Temple and Schur bounds for Fe₄ as a sulfide-bridged chain

Sites 1, 4 are Fe²⁺ (s = 2); sites 2, 3 are Fe³⁺ (s = 5/2). H = Σ J Sᵢ·Sⱼ over 3 bonds (model values, cm⁻¹):
J = 350 on 2–3
J = 220 on 1–2, 3–4
Bound E(S), the lowest energy of total spin S, and find the ground state's spin.

Bounds are rounded outwards (lower ones down, upper ones up), and the squared elements w and the terms of Schur's sum are rounded up. Errors and differences come from the printed numbers.

With S(…) summing spins, H is H₀ = 220 S(1,3)·S(2,4) plus V = −220 S₁·S₄ + 130 S₂·S₃. If S(1,3) and S(2,4) have spins a and b, H₀ has Kambe's levels ε = −110 a(a+1) − 110 b(b+1) + 110 S(S+1). Piece by piece,
  −220 S₁·S₄ ≥ −220×2×2 = −880
  130 S₂·S₃ ≥ −130×(5/2)×(5/2 + 1) = −1137.5
So V ≥ −880 − 1137.5 = −2017.5.

By Weyl, a sector's nth level is at least its nth ε − 2017.5; ρ is this bound for n = 2. Its first Kambe state has ⟨H⟩ = η ≥ E, where each bond of V adds J × projection factors × the dot product of the groups it joins. V's squared elements w to other states follow from 6j symbols, and only nonzero ones are listed. Temple gives E ≥ η − Σw/(ρ − η) if η < ρ. The Schur complement gives E ≥ L if L < ρ and Σ w/(ε − 2017.5 − L) ≤ η − L.

S = 0, 5 multiplets: (a, b) = (9/2, 9/2) at ε = −5445, (7/2, 7/2) at −3465, (5/2, 5/2) at −1925, (3/2, 3/2) at −825, …
  η = −5445 − 220×(4/9)×(4/9)×(−99/4) + 130×(5/9)×(5/9)×(−99/4) = −5362.5, and ρ = −5482.5.
  To (7/2, 7/2) at −3465: w = (−220 + 130)²×125/81 = 12500
  Temple fails, as η ≥ ρ.
  Schur: L = −5549.39 works, as 12500/66.89 ≤ 186.874 ≤ 186.89.

S = 1, 13 multiplets: (a, b) = (9/2, 9/2) at ε = −5225, (7/2, 9/2) at −4235, (9/2, 7/2) at −4235, (7/2, 7/2) at −3245, …
  η = −5225 − 220×(4/9)×(4/9)×(−95/4) + 130×(5/9)×(5/9)×(−95/4) = −30875/6, between −5145.834 and −5145.833, and ρ = −6252.5.
  To (7/2, 9/2) at −4235: w = (−4×220 − 5×130)²×110/6561 < 39247
  To (9/2, 7/2) at −4235: w = (−4×220 − 5×130)²×110/6561 < 39247
  To (7/2, 7/2) at −3245: w = (−220 + 130)²×9625/6561 < 11883
  Temple fails, as η ≥ ρ.
  Schur: L = −6320 works, as 39247/67.5 + 39247/67.5 + 11883/1057.5 ≤ 581.438 + 581.438 + 11.237 = 1174.113 ≤ 1174.166.

S = 2, 18 multiplets: (a, b) = (9/2, 9/2) at ε = −4785, (7/2, 9/2) at −3795, (9/2, 7/2) at −3795, (5/2, 9/2) at −3025, …
  η = −4785 − 220×(4/9)×(4/9)×(−87/4) + 130×(5/9)×(5/9)×(−87/4) = −4712.5, and ρ = −5812.5.
  To (7/2, 9/2) at −3795: w = (−4×220 − 5×130)²×35/729 < 112389
  To (9/2, 7/2) at −3795: w = (−4×220 − 5×130)²×35/729 < 112389
  To (7/2, 7/2) at −2805: w = (−220 + 130)²×1925/1458 < 10695
  Temple fails, as η ≥ ρ.
  Schur: L = −5989.76 works, as 112389/177.26 + 112389/177.26 + 10695/1167.26 ≤ 634.035 + 634.035 + 9.163 = 1277.233 ≤ 1277.26.

S = 3, 20 multiplets: (a, b) = (9/2, 9/2) at ε = −4125, (7/2, 9/2) at −3135, (9/2, 7/2) at −3135, (5/2, 9/2) at −2365, …
  η = −4125 − 220×(4/9)×(4/9)×(−75/4) + 130×(5/9)×(5/9)×(−75/4) = −4062.5, and ρ = −5152.5.
  To (7/2, 9/2) at −3135: w = (−4×220 − 5×130)²×65/729 < 208723
  To (9/2, 7/2) at −3135: w = (−4×220 − 5×130)²×65/729 < 208723
  To (7/2, 7/2) at −2145: w = (−220 + 130)²×1625/1458 < 9028
  Temple fails, as η ≥ ρ.
  Schur: L = −5454.01 works, as 208723/301.51 + 208723/301.51 + 9028/1291.51 ≤ 692.259 + 692.259 + 6.991 = 1391.509 ≤ 1391.51.

Diagonalization certifies −5369.5393 ≤ E(0) ≤ −5369.5392. Errors from that upper end, relative to η − E ≈ −5362.5 + 5369.5392 = 7.0392, with Schur and Ritz keeping the lowest Kambe states exactly:
  Weyl: ≥ −7462.5 (29733%)
  1 state: ≥ −5549.39 (2555%), ≤ −5362.5 (100%)
  2 states: ≥ −5369.601 (0.88%), ≤ −5369.489 (0.71%)
  3 states: ≥ −5369.5394 (<0.01%), ≤ −5369.5389 (<0.01%)
With the true second level, about −3603.0, in place of ρ, Temple's formula would give −5362.5 − 12500/1759.5 ≈ −5369.604, an error of 0.92%.

For other spins Weyl gives E(4) ≥ −5262.5 from (9/2, 9/2), E(5) ≥ −4162.5 from (9/2, 9/2), E(6) ≥ −2842.5 from (9/2, 9/2), and no less for the rest. That leaves S = 0, 1, 2 and 3 open. With every sector diagonalized, E(0) ≤ −5369.5392 and any other spin has E ≥ −5247.047, so 0 is lowest, by at least 122.4922 cm⁻¹.